Building the Kantorovich potential of four electrons on 12 sites of a Lieb lattice

A finite lattice model has four electrons, at most two per site. The sites are A (3,0), B (3,1), C (2,2), D (3,2), E (4,2), F (3,3), G (0,4), H (1,4), J (2,4), K (3,4), L (4,4), M (3,5):

        A
        B
      C D E
        F
  G H J K L
        M

The Coulomb pair energy 60/r is rounded to w = 60, 42, 30, 27, 21, 20, 19, 17, 15, 15, 14, 13, 12 at squared distances r² = 1, 2, 4, 5, 8, 9, 10, 13, 16, 17, 18, 20, 25. A pair on one site has w = 180. The mean occupations are ρ = A 0.1, B 0.3, C 0.4, D 0.5, E 0.3, F 0.5, G 0.2, H 0.3, J 0.4, K 0.4, L 0.3, M 0.3. A plan is a mixture of configurations (lists of occupied sites) with these means, and V is the least mean repulsion of any plan. No quantum state with these occupations has less.

The pair energies are
    A   B   C   D   E   F   G   H   J   K   L   M
A 180  60  27  30  27  20  12  13  15  15  15  12
B     180  42  60  42  30  14  17  19  20  19  15
C         180  60  30  42  21  27  30  27  21  19
D             180  60  60  17  21  27  30  27  20
E                 180  42  13  17  21  27  30  19
F                     180  19  27  42  60  42  30
G                         180  60  30  20  15  19
H                             180  60  30  20  27
J                                 180  60  30  42
K                                     180  60  60
L                                         180  42
M                                             180

Given any potential u on the sites, call a configuration's repulsion minus its sum of u its net energy. If c is the lowest of the 1221 net energies, averaging gives V ≥ c + Σ u_i ρ_i. Start from u = 0. The lowest configuration is AEGM, so V ≥ c = 27 + 12 + 12 + 13 + 19 + 19 = 102.

If every lowest configuration has at most k electrons in a set S, but ρ(S) > k, raising u on S by δ gains δ(ρ(S) − k), until a fuller configuration ties. Each step scans many sets for an S with a large gain. It lists the configurations that are lowest, then one that ties with them soonest and its present net energy.
1. S = BCDEFJKLM has ρ = 3.4 but gets 2 from AEGM. CEGM has 3 there, at 121, so δ = 19. Now u = (0, 19, 19, 19, 19, 19, 0, 0, 19, 19, 19, 19), c = 64, V ≥ 128.6.
2. S = CDFHJK has ρ = 2.5 but gets at most 1 from AEGM, CEGM. ACJL has 2 there, at 138 − 19 − 19 − 19 = 81, so δ = 17. Now u = (0, 19, 36, 36, 19, 36, 0, 17, 36, 36, 19, 19), c = 47, V ≥ 154.1.
3. S = DEF has ρ = 1.3 but gets at most 1 from ACJL, CEGK, CEGM. EFGM has 2 there, at 142 − 19 − 36 − 19 = 68, so δ = 21. Now u = (0, 19, 36, 57, 40, 57, 0, 17, 36, 36, 19, 19), c = 26, V ≥ 160.4.
4. S = BCDFKL has ρ = 2.4 but gets at most 2 from CEGK, CEGM, EFGM. BFHL has 3 there, at 155 − 19 − 57 − 17 − 19 = 43, so δ = 17. Now u = (0, 36, 53, 74, 40, 74, 0, 17, 36, 53, 36, 19), c = −8, V ≥ 167.2.
5. S = DFJKM has ρ = 2.1 but gets 1 from BFHL, CEGK. ADHK has 2 there, at 139 − 74 − 17 − 53 = −5, so δ = 3. Now u = (0, 36, 53, 77, 40, 77, 0, 17, 39, 56, 36, 22), c = −11, V ≥ 170.5.
6. S = FJK has ρ = 1.3 but gets 1 from ADHK, BFHL, CDGK, CEGK, DFGM. BFGK has 2 there, at 163 − 36 − 77 − 56 = −6, so δ = 5. Now u = (0, 36, 53, 77, 40, 82, 0, 17, 44, 61, 36, 22), c = −16, V ≥ 172.
7. S = JKM has ρ = 1.1 but gets at most 1 from ADHK, BFGK, BFHL, BFJL, CDGK, CEGK, DFGM. BFJM has 2 there, at 178 − 36 − 82 − 44 − 22 = −6, so δ = 10. Now u = (0, 36, 53, 77, 40, 82, 0, 17, 54, 71, 36, 32), c = −26, V ≥ 173.
8. S = CDEFHJ has ρ = 2.4 but gets at most 2 from ADHK, BFGK, BFJL, BFJM, CDGK, CEGK, DFGM. CDJL has 3 there, at 195 − 53 − 77 − 54 − 36 = −25, so δ = 1. Now u = (0, 36, 54, 78, 41, 83, 0, 18, 55, 71, 36, 32), c = −28, V ≥ 173.4.
9. S = BDE has ρ = 1.1 but gets 1 from ADHK, BFJL, BFJM, CDGK, CDJL, CEFM, CEGK, DFGM. BDHK has 2 there, at 178 − 36 − 78 − 18 − 71 = −25, so δ = 3. Now u = (0, 39, 54, 81, 44, 83, 0, 18, 55, 71, 36, 32), c = −31, V ≥ 173.7.
10. S = DEFJK has ρ = 2.1 but gets 2 from ADHK, BDHK, BFJL, BFJM, CDGK, CDJL, CEFM, CEGK, DFGM. ADJK has 3 there, at 177 − 81 − 55 − 71 = −30, so δ = 1. Now u = (0, 39, 54, 82, 45, 84, 0, 18, 56, 72, 36, 32), c = −33, V ≥ 173.8.

No set is short now, yet the lowest configurations still can't be mixed into ρ. Maximizing over all potentials at once, a linear program, gives u = (−1, 38, 55, 81, 44, 85, 1, 21, 57, 72, 36, 32), c = −34 and V ≥ 174. Its lowest configurations do yield a plan, which attains that bound:
probability | configuration | repulsion | sum of u
0.2 | BFJL | 30 + 19 + 19 + 42 + 42 + 30 = 182 | 216
0.1 | ADHK | 30 + 13 + 15 + 21 + 30 + 30 = 139 | 173
0.1 | BDHK | 60 + 17 + 20 + 21 + 30 + 30 = 178 | 212
0.1 | CDJL | 60 + 30 + 21 + 27 + 27 + 30 = 195 | 229
0.1 | CEFM | 30 + 42 + 19 + 42 + 19 + 30 = 182 | 216
0.1 | CEGK | 30 + 21 + 27 + 13 + 27 + 20 = 138 | 172
0.1 | CEHK | 30 + 27 + 27 + 17 + 27 + 30 = 158 | 192
0.1 | DFGM | 60 + 17 + 20 + 19 + 30 + 19 = 165 | 199
0.1 | DFJM | 60 + 27 + 20 + 42 + 30 + 42 = 221 | 255
Hence V = 0.2·182 + 0.1·139 + 0.1·178 + 0.1·195 + 0.1·182 + 0.1·138 + 0.1·158 + 0.1·165 + 0.1·221 = 174, which is 207.62 below the mean field, ½Σ_ij w_ij ρ_i ρ_j = 381.62. Relative to that 207.62, the gap was 35% initially, 9.6% after step 2, 1.7% after step 5, 0.29% after step 8 and 0.096% after step 10.

An error in the potential leaves the bound valid, at this price:
change | a lowest configuration | change in c | change in Σ u_i ρ_i | loss
u_D + 5 | ADHK | −5 | 2.5 | 2.5
u_D − 5 | BFJL | 0 | −2.5 | 2.5
u_J + 5 | BFJL | −5 | 2 | 3
u_J − 5 | ADHK | 0 | −2 | 2
u_E + 5 | CEFJ | −5 | 1.5 | 3.5
u_E − 5 | ADHK | 0 | −1.5 | 1.5
u_M + 5 | BFJM | −5 | 1.5 | 3.5
u_M − 5 | ADHK | 0 | −1.5 | 1.5